Relaxation rate of a birth–death process with self-repressed production

A count n = 0, 1, 2, … rises by one at rate b(n) = 40/(n + 3) (self-repressed production) and falls by one at rate d(n) = 0.25n + 6n/(n + 3) (decay + Michaelis–Menten removal). Bound the generator's gap Δ, with no cut-off on n.

Bounds are rounded outwards (lower ones down, upper ones up), and the constant B in Hardy's inequality is rounded up. Percentages come from the printed bounds.

For any observable f, the differences f(n+1) − f(n) decay under a tridiagonal matrix whose row n is −d(n), a(n) = b(n) + d(n+1), −b(n+1). Constants drop out, so its lowest level is Δ. A positive trial vector with successive ratios v(n) gives Chen's Barta-type bound Δ ≥ inf κ(n), κ = a(n) − d(n)/v(n−1) − b(n+1)v(n).
With v = 1, κ = (n² + 7n + 244)/[4(n + 3)(n + 4)], and runs 61/12, 3.15, 131/60, 137/84, 9/7, 19/18, …. Its infimum is the limit n → ∞, so Δ ≥ 1/4.
With v = 7/6, κ = (3n³ + 114n² − 89n + 3444)/[84(n + 3)(n + 4)], and runs 41/12, 31/15, 1.49, 17/14, 1.09, 1.03, 1.01, 1.02, 1.04, …. Its least value is at n = 6, so Δ ≥ 1.01.

From π(n+1)/π(n) = b(n)/d(n+1), the equilibrium π runs 0.0020, 0.0151, 0.0520, 0.1109, 0.1670, 0.1909, 0.1735, 0.1296, 0.0815, 0.0439, 0.0206, 0.0085, 0.0031, …, with median 5. Hardy's inequality gives Δ ≥ 1/(4B), where B is the largest product of a tail's probability and the resistance Σ1/(πb) between it and the median. From the unrounded π, the largest on each side are 0.18002 × 2.3998 for n ≤ 3 and 0.15894 × 4.2731 for n ≥ 8. So Δ ≥ 1/(4 × 0.68) ≥ 0.367.

To force κ ≥ x, take p(n) = b(n+1)v(n) from the pivots p(n) = a(n) − x − b(n)d(n)/p(n−1):
n | b | d | a | p at x = 1.07, rounded down | at 1.08, up
0 | 40/3 | 0 | 181/12 | 14.01 | 14.01
1 | 10 | 1.75 | 12.9 | 10.58 | 10.58
2 | 8 | 2.9 | 11.75 | 8.487 | 8.478
3 | 20/3 | 3.75 | 233/21 | 7.079 | 7.067
4 | 40/7 | 31/7 | 75/7 | 6.069 | 6.054
5 | 5 | 5 | 10.5 | 5.31 | 5.291
6 | 40/9 | 5.5 | 1871/180 | 4.72 | 4.695
7 | 4 | 5.95 | 114/11 | 4.251 | 4.215
8 | 40/11 | 70/11 | 457/44 | 3.872 | 3.817
9 | 10/3 | 6.75 | 815/78 | 3.567 | 3.475
10 | 40/13 | 185/26 | 3837/364 | 3.333 | 3.161
11 | 20/7 | 209/28 | 373/35 | 3.188 | 2.831
12 | 8/3 | 7.8 | 259/24 | 3.197 | 2.365
13 | 2.5 | 8.125 | 186/17 | – | 1.273
14 | 40/17 | 287/34 | 755/68 | – | −5.579
As p(12) ≥ (5/4)b(13), continue with v = 5/4. Then κ(13 + j) − 1.07 ≥ (5j³ + 268j² + 3399j + 11696)/[100(j + 16)(j + 17)] ≥ 0, so Δ ≥ 1.07. The pivot −5.579 shows that a finite block has a level at or below 1.08, so Δ ≤ 1.08.

The same two tests, with x optimized:
pivots kept | tail v | Δ ≥ | Δ ≤ | width over the best upper bound | seconds
3 | 7/6 | 1.013 | 6.48 | 508% | 0.06
6 | 7/6 | 1.013 | 2.47 | 136% | 0.08
9 | 7/6 | 1.0679 | 1.38 | 29% | 0.07
11 | 8/7 | 1.0741 | 1.160 | 8.0% | 0.08
14 | 9/8 | 1.07512 | 1.0818 | 0.62% | 0.08
17 | 10/9 | 1.07520 | 1.07541 | 0.020% | 0.06
20 | 11/10 | 1.07520 | 1.07521 | <0.001% | 0.07

So 1.07520 ≤ Δ ≤ 1.07521, a width of under 0.001% of the upper bound. Hardy reaches 34% of that bound, and v = 7/6 reaches 94%. The test function n has ⟨b⟩/Var n ≈ 5.0733/4.3890, about 1.08 times that bound (uncertified).